Three qubits on a chain with XY exchange, and one mode with transverse coupling

With Pauli matrices X, Y, Z and an untruncated oscillator a, in units of a's quantum,
H = 1.5(Z₁ + Z₂ + Z₃) − 0.25(X₁X₂ + Y₁Y₂ + X₂X₃ + Y₂Y₃) + a†a + 0.5(X₁ + X₂ + X₃)(a + a†).
Bound the ground energy E from below, by sums of squares and by constraints on the ground state's moments.

Bounds are rounded outwards (lower ones down, upper ones up). Gaps and percentages come from the printed numbers, unless stated otherwise.

H is real and commutes with Z₁Z₂Z₃(−1)^(a†a) and the relabelling (3 → 1, 1 → 3). A Ritz state with up to 12 quanta gives E ≤ −4.85274613, which is S ≈ 0.353 below the uncoupled level at −4.500. Dropping the square A†A with A = 0.5(X₁ + X₂ + X₃) + a leaves −0.75 + 1.5(Z₁ + Z₂ + Z₃) − 0.75(X₁X₂ + X₂X₃) − 0.25(Y₁Y₂ + Y₂Y₃) − 0.5X₁X₃, so E ≥ −5.4170, a gap of 1.6 S.

Any other squares A†A may be dropped too, if what remains acts on the qubits alone. Letting A combine a, a† and qubit operators of the same symmetry gives −4.8859, closing 94% of that gap. Further terms in A, the best pair first, with the runners-up in brackets:
X₁X₃a and X₁X₃a†: −4.8544, 99.7% closed (in their place, the pair with Z₁Z₃a would reach about −4.8616 and that with X₁Z₂X₃a −4.8638).

Pruned and rounded, such a certificate is H = R + Σ Qᵢⱼvᵢ†vⱼ, with Q positive semidefinite and given by its lower triangle:
v = (X₁ + X₃, i(Y₁ + Y₃), X₂, iY₂, X₁X₂X₃, Y₁X₂Y₃, a, a†),
Q = [0.263; −0.188, 0.171; 0.258, −0.18, 0.257; −0.172, 0.156, −0.165, 0.144; 0.021, −0.051, 0.015, −0.047, 0.04; 0.015, −0.037, 0.011, −0.034, 0.028, 0.022; 0.365, −0.161, 0.377, −0.147, −0.077, −0.056, 0.812; 0.135, −0.161, 0.123, −0.147, 0.077, 0.056, 0, 0.188].
Expanding reproduces H's terms with oscillators, here up to adjoints and relabelling:
X₁a: 0.365 + 0.135 = 0.5
X₂a: 0.377 + 0.123 = 0.5
a†a: 0.812 + 0.188 = 1
iY₁a: 0.161 − 0.161 = 0
iY₂a: 0.147 − 0.147 = 0
X₁X₂X₃a: −0.077 + 0.077 = 0
Y₁X₂Y₃a: −0.056 + 0.056 = 0
What remains is R = −1.519 + 1.124(Z₁ + Z₃) + 1.17Z₂ − 0.808(X₁X₂ + X₂X₃) − 0.562(Y₁Y₂ + Y₂Y₃) − 0.556X₁X₃ − 0.364Y₁Y₃ + 0.056Z₁Z₃ − 0.102(X₁X₂Z₃ + Z₁X₂X₃) − 0.094X₁Z₂X₃ − 0.068Y₁Z₂Y₃, whose lowest eigenvalue gives E ≥ −4.919. This short version closes 88% of the first gap.

Allowing every A that is linear in the oscillator is the same as minimizing ⟨H⟩ over moments of degree 2 with all ⟨A†A⟩ ≥ 0, and gives −4.852783. An eigenstate also has ⟨[H, O]⟩ = 0, which that optimum violates. Of the most violated cases, these four gain most, with shares from unrounded bounds:
[H, X₁X₂a²] = −X₁a − X₂a − X₁X₂X₃a − 2X₁X₂a² + 3i(X₁Y₂a² + Y₁X₂a²) + 0.5iX₁Z₂Y₃a² has the mean −0.0027. Imposed alone, it closes 1.8% of what is left.
[H, X₁X₃a²] = −X₁a − X₃a − X₁X₂X₃a − 2X₁X₃a² + 3i(X₁Y₃a² + Y₁X₃a²) + 0.5i(X₁Y₂Z₃a² + Z₁Y₂X₃a²) has the mean −0.0028. Imposed alone, it closes 1.1% of what is left.
[H, X₁Z₃a] = −0.5Z₃ − 0.5iX₁Y₃ − 0.5X₁X₂Z₃ − X₁Z₃a + 3iY₁Z₃a + 0.5i(X₁X₂Y₃a − X₁Y₂X₃a + Z₁Y₂Z₃a) − i(X₁Y₃a² + X₁Y₃a†a) has the mean 4.3e-4. Imposed alone, it closes under 1% of what is left.
[H, X₁Z₂Z₃a] = −0.5Z₂Z₃ − 0.5i(X₁Y₂Z₃ + X₁Z₂Y₃) + 0.5iY₂Z₃a − X₁Z₂Z₃a + 3iY₁Z₂Z₃a − i(X₁Y₂Z₃a² + X₁Y₂Z₃a†a + X₁Z₂Y₃a² + X₁Z₂Y₃a†a) has the mean −4.4e-4. Imposed alone, it closes under 1% of what is left.
A ground state has ⟨O†[H, O]⟩ ≥ 0 as well, since O cannot lower its energy. One case limits the fourth moment:
O = a²: ⟨X₁a†²a + X₂a†²a + X₃a†²a + 2a†²a²⟩ ≤ 0.

In the table O runs over the products whose commutator fits the degree, and ⟨Oᵢ†[H, Oⱼ]⟩ is a positive matrix. A row keeps the bound from a subset of its constraints if that came out higher.
constraints | moments | lower bound | gap/S | time
degree 2: squares | 67 | −4.852783 | 1.0e-4 | 30 ms
and [H, O] | 67 | −4.8527476 | 4.2e-6 | 40 ms
and O†[H, O] | 67 | −4.8527476* | 4.2e-6 | 0.2 s
degree 4: squares alone | 161 | −4.852783 | 1.0e-4 | 0.1 s
and O†[H, O] for O = a² | 161 | −4.852768 | 6.2e-5 | 0.1 s
and [H, O] | 161 | −4.85274676 | 1.8e-6 | 0.1 s
and O†[H, O] | 161 | −4.85274676* | 1.8e-6 | 2 s
*Proved, but the solver was too inaccurate to tell whether these constraints give more.
Squares of degree 4 alone gain nothing, as their quartic terms cannot cancel. The solver's residuals are bounded with the ground state's ‖aᵏψ‖ ≤ 1.5ᵏ, which follows from taking those powers for O. Maximizing ⟨H⟩ under the last row's constraints gives E ≤ −4.85241 with no trial state.

With ⟨H⟩ held below the Ritz bound, the sixth row encloses these moments of the equal mixture of ground states:
moment | first row's optimum (uncertified) | proved
⟨Z₁⟩ | −0.884 | [−0.8839, −0.8838]
⟨Z₂⟩ | −0.866 | [−0.8658, −0.8657]
⟨X₁X₂⟩ | 0.224 | [0.2234, 0.2235]
⟨Y₁Y₂⟩ | 0.001 | [0.0009, 0.0010]
⟨X₁a⟩ | −0.389 | [−0.3888, −0.3887]
⟨X₂a⟩ | −0.414 | [−0.4137, −0.4135]
⟨a²⟩ | 0.596 | [0.5955, 0.5956]
⟨a†a⟩ | 0.401 | [0.4005, 0.4007]